Weighted Anderson clusters for the spin-1 Heisenberg diamond chain

Each cell n ∈ ℤ has spins aₙ, bₙ and cₙ of length 1 (ħ = 1), and

H = Σₙ [aₙ·bₙ + aₙ·cₙ + bₙ·aₙ₊₁ + cₙ·aₙ₊₁ + bₙ·cₙ].

Bound the ground-state energy per cell, e, by sharing each coupling among its copies in a finite cluster, equally and then optimally.

Gaps come from the printed, rounded bounds. A tiny safety margin can put a bound just below a level that is a round number.

If the translates of K add up to H, then e is at least K's lowest level. All bounds are verified and rounded outwards. On the consecutive sites a₁, b₁, c₁, a₂, b₂, c₂ (written a₁…c₂), equal shares give

K = (1/2) (a₁·b₁ + a₂·b₂ + a₁·c₁ + a₂·c₂ + b₁·c₁ + b₂·c₂) + b₁·a₂ + c₁·a₂.

The lowest sectors of K begin at −5.000 for total spin 0 (15 multiplets), −4.796 for 1 (36), −4.191 for 2 (40) and −3.386 for 3 (29). So e ≥ −5.

The lowest multiplet has ⟨a₁·b₁⟩ = −1.50 and ⟨a₂·b₂⟩ = 0.00; ⟨a₁·c₁⟩ = −1.50 and ⟨a₂·c₂⟩ = 0.00; ⟨b₁·c₁⟩ = 1.00 and ⟨b₂·c₂⟩ = −2.00. To first order, moving part of a positive coupling to a copy with a higher mean raises the level. Optimizing and rounding gives

K = a₂·b₂ + a₂·c₂ + b₁·a₂ + c₁·a₂ + 0.5 b₁·c₁ + 0.5 b₂·c₂.

The lowest sectors of K begin at −4.00000 for total spin 0, −4.00000 for 1, −4.00000 for 2, −4 for 3 and −4 for 4. So e ≥ −4.00001. These shares leave a₁ out altogether. This cluster's −4 in the table below was confirmed in exact arithmetic.

Matrix-product states of bond dimension χ give e ≤ −3.652 (χ = 2), −3.878 (χ = 4) and −3.893 (χ = 8 to 48). For 8 of the 14 clusters tried, picked by their results, the table has the lower bound with equal shares, that level's total spin, and the bound with optimized shares. A gap is the distance to −3.893 as a fraction of |e| ≈ 3.893.

cluster | spins | states | equal shares | total spin | gap | optimized | gap | time
a₁…a₂ | 4 | 81 | −5 | 0 | 28% | −5 | 28% | 0.02 s
a₁…b₂ | 5 | 243 | −4.662 | 1 | 20% | −4.647 | 19% | 0.04 s
b₁…c₂ | 5 | 243 | −4 | degenerate | 2.7% | −4 | 2.7% | 0.02 s
c₁…a₃ | 5 | 243 | −4.662 | 1 | 20% | −4.647 | 19% | 0.04 s
a₁…c₂ | 6 | 729 | −5 | 0 | 28% | −4 | 2.7% | 0.1 s
b₁…b₃ | 7 | 2187 | −4.774 | 1 | 23% | −3.999 | 2.7% | 0.3 s
b₁…c₃ | 8 | 6561 | −4.276 | 2 | 9.8% | −3.945 | 1.3% | 0.7 s
b₁…a₄ | 9 | 19683 | −4.475 | 1 | 15% | −3.944 | 1.3% | 4 s

So −3.944 ≤ e ≤ −3.893. The lower bound comes from the row b₁…a₄, by a separate certificate that is not printed. The cluster a₁…b₂, which cuts b₀·a₁, c₀·a₁ on the left and a₂·c₂, b₂·a₃, b₂·c₂ on the right, leaves an optimized gap of 0.754, which is 7.0 times the 0.107 of b₁…c₂, which cuts a₁·b₁, a₁·c₁ on the left and b₂·a₃, c₂·a₃ on the right. On b₁…b₃ optimizing gains 0.775. With the rest kept equal, reweighting aₙ·bₙ alone recovers 3% of the unrounded gain; bₙ·aₙ₊₁ alone, 25%; cₙ·aₙ₊₁ alone, 14%; bₙ·cₙ alone, 43% (separate gains need not add up).

On b₁…a₄, the rounded shares below, listed from left to right, prove e ≥ −3.949. This cluster's −3.944 in the table above uses the shares before rounding. At the optimum, some state of the lowest level gives all copies of a term one mean. The means are uncertified.

term | copies' means at equal shares | new shares | common mean at the optimum | trial state
aₙ·bₙ | −1.48, −1.30 | 0.52, 0.48 | −1.239 | −1.223
aₙ·cₙ | −1.48, −1.30 | 0.52, 0.48 | −1.239 | −1.223
bₙ·aₙ₊₁ | 0.00, −1.08, −1.46 | 0.44, 0.54, 0.02 | −1.233 | −1.223
cₙ·aₙ₊₁ | 0.00, −1.08, −1.46 | 0.44, 0.54, 0.02 | −1.233 | −1.223
bₙ·cₙ | −2.00, 1.00, 1.00 | 0.22, 0.54, 0.24 | 1.000 | 1.000

Periodic rings have the uncertified energies per cell −4.0000 for 2 cells (below [−3.944, −3.893]) and −3.9160 for 3 (inside).

With coupling J on bₙ·cₙ, the cluster a₁…c₂ has these rounded best shares. The upper bounds use χ ≤ 16.

J | equal-share bound | shares of aₙ·bₙ | aₙ·cₙ | bₙ·cₙ | e ≥ | e ≤
0.25 | −4.941 | 0, 1 | 0, 1 | 0.125, 0.125 | −4.75 | −4.643
0.5 | −4.797 | 0, 1 | 0, 1 | 0.25, 0.25 | −4.5 | −4.393
1.5 | −5.25 | 0, 1 | 0, 1 | 1, 0.5 | −4.5 | −4.300
2 | −5.5 | 0, 1 | 0, 1 | 1, 1 | −5 | −4.800